The best shape of cluster for the Hubbard model on the tetragonal lattice at n = 1

Spin-½ electrons move on an infinite three-dimensional lattice. The bond vectors, in the lattice basis, are of two types:
  α (in the layers): (1,0,0), (0,1,0), with t = 1
  β (between layers): (0,0,1), with t = 0.7
Each site has six bonds.

  H = −Σ_bonds t T_ij + Σ_sites (U/2) q_i²,

with T_ij = Σ_σ (c†_iσ c_jσ + h.c.) and q_i = n_i − 1. Here U = 6. There is n = 1 electron per site, and e is the ground-state energy per site.

Which of these clusters of five sites gives the highest lower bound on e? Sites are named by position, so 100 is the site at (1,0,0).
  (a) 000 001 002 003 010
  (b) 001 002 010 011 101
  (c) 000 001 002 011 111
  (d) 010 011 020 100 110
  (e) 000 001 010 101 110
  (f) 001 010 011 021 111
  (g) 000 001 002 010 011
  (h) 000 001 010 011 100
  (i) 000 001 010 100 110

Bounds are rounded outwards (lower ones down, upper ones up), and a tiny safety margin can shift even round values. Gaps come from the printed numbers.

Averaging a ground state over the lattice's symmetries keeps its energy and gives equivalent terms equal means. So if a cluster operator h has the same total coefficient, for each type of term, as one cell of H, then e = ⟨h⟩, which is at least the lowest level λ of h over all sectors of particle number and Sᶻ. Particle–hole symmetry makes a chemical potential unnecessary. A cluster's means refer to the lowest state of h, or to a mixture if there are several. A cell has two α bonds and one β bond, so with the sites numbered as listed, equal weights are:
cluster | bonds | shape | weight of a bond (α, β) | of a site
(a) | α 15, β 12 23 34 | path | 2, 1/3 | 1/5
(b) | α 14 15, β 12 34 | tree | 1, 1/2 | 1/5
(c) | α 24 45, β 12 23 | tree | 1, 1/2 | 1/5
(d) | α 13 15 45, β 12 | tree | 2/3, 1 | 1/5
(e) | α 13 24 35, β 12 | path | 2/3, 1 | 1/5
(f) | α 13 34 35, β 23 | star | 2/3, 1 | 1/5
(g) | α 14 25, β 12 23 45 | 4-ring, one dangling site | 1, 1/3 | 1/5
(h) | α 13 15 24, β 12 34 | 4-ring, one dangling site | 2/3, 1/2 | 1/5
(i) | α 13 14 35 45, β 12 | 4-ring, one dangling site | 1/2, 1 | 1/5

Upper bounds come from trial states. Uncorrelated sites, filled at random so as to minimize just the on-site terms, have energy 0. A Hartree–Fock state in a doubled cell (local spins up to 0.40, hardly any net spin) gives e ≤ −0.7128. Separate rods holding 2/3 of the bonds, in matrix-product states of bond dimension 50, give e ≤ −0.5567. A gap is the distance from a lower bound to −0.7128, relative to the energy 0.7128 gained over the uncorrelated sites.

N lists the particle numbers in one optimal mixture, with uncertified probabilities.
cluster | equal weights | optimized weights | gap | N | seconds
(a) | −3.7049 | −2.9814 | 318% | 2 (0.01), 3 (0.05), 4 (0.09), 5 (0.70), 6 (0.09), 7 (0.05), 8 (0.01) | 0.2
(b) | −2.4766 | −1.9908 | 179% | 4 (0.06), 5 (0.88), 6 (0.06) | 0.2
(c) | −2.5438 | −2.2694 | 218% | 5 (0.99), others (0.01) | 0.1
(d) | −2.4155 | −1.9802 | 178% | 4 (0.035), 5 (0.930), 6 (0.035) | 0.2
(e) | −2.5087 | −2.3615 | 231% | 4 (0.02), 5 (0.96), 6 (0.02) | 0.1
(f) | −1.9729 | −1.5893 | 123% | 3 (0.012), 4 (0.056), 5 (0.857), 6 (0.056), 7 (0.013), others (0.006) | 0.1
(g) | −3.0115 | −2.7799 | 290% | 4 (0.16), 5 (0.68), 6 (0.16) | 0.1
(h) | −2.2134 | −1.9532 | 174% | 5 | 0.1
(i) | −2.0547 | −1.8363 | 158% | 5 | <0.1

Cluster (f) is best either way. More bonds do not settle it: (g) has 5, against 4 in (f). Reweighting helps (a) most, by 0.7235.

The weights of (a) round to
  h = −2 T_15 − 0.7 T_12 + 2.05 q_1² − 0.01 q_2² + 0.96 q_5².
With 0, 1, 2, … electrons the lowest levels are about 3.00, −0.66, −2.981, −2.982, −2.982, −2.982, −2.982, −2.982, −2.981, −0.66, 3.00. The proved minimum gives e ≥ −2.9818. A separate certificate, not shown, has less rounded coefficients, and its own minimum over all particle numbers gives −2.9814.

The weights of (i) round to
  h = −1.52(T_13 + T_14)/2 − 0.48(T_35 + T_45)/2 − 0.7 T_12 + 2.16 q_1² + 0.23 q_2² + 0.36(q_3² + q_4²)/2 + 0.25 q_5².
The levels are about 3.00, 0.20, −1.12, −1.50, −1.74, −1.836, −1.74, −1.50, −1.12, 0.20, 3.00. The proved minimum gives e ≥ −1.8363.

For (f), h is the sum over rows of the coefficient times the average of the operators.
operators | equal share | mean at equal shares (uncertified) | optimized coefficient, rounded
q_i², total 3:
  q_1², q_4², q_5² | 3/5 | 0.15 | 0
  q_2² | 1/5 | 0.17 | 0
  q_3² | 1/5 | 0.41 | 3
The terms that leave no choice add −2(T_13 + T_34 + T_35)/3 − 0.7 T_23.
The levels are about 3.00, −0.52, −1.589, −1.589, −1.589, −1.589, −1.589, −1.589, −1.589, −0.52, 3.00. The proved minimum gives e ≥ −1.5893. Equal weights let ⟨q_3²⟩ exceed ⟨q_1²⟩ by 0.26, and the optimum brings both to about 0.26.

The gap 0.8765 of (f) splits among the terms of H by the difference of their uncertified means:
term | coefficient per site | mean in the bound | in the best trial state | part of the gap
T_ij on α bonds | −2 | 0.8632 | 0.5089 | 0.709
T_ij on β bonds | −0.7 | 0.9064 | 0.3451 | 0.393
q_i² | 3 | 0.2572 | 0.1822 | −0.225

Two shapes can share H, each adding its own λ. Pairing (f) with (a), (b), (c), (d), (e), (g), (h) or (i) gains nothing at this precision.

Result: −1.5893 ≤ e ≤ −0.7128, a gap of 123%. The lower bound comes from cluster (f), as worked above.

With U set to zero, the optimized bounds become (a) −4.2380, (b) −3.1560, (c) −3.5285, (d) −3.1560, (e) −3.6138, (f) −2.7007, (g) −4.0001, (h) −3.1334 and (i) −2.9900, so the lead is unchanged.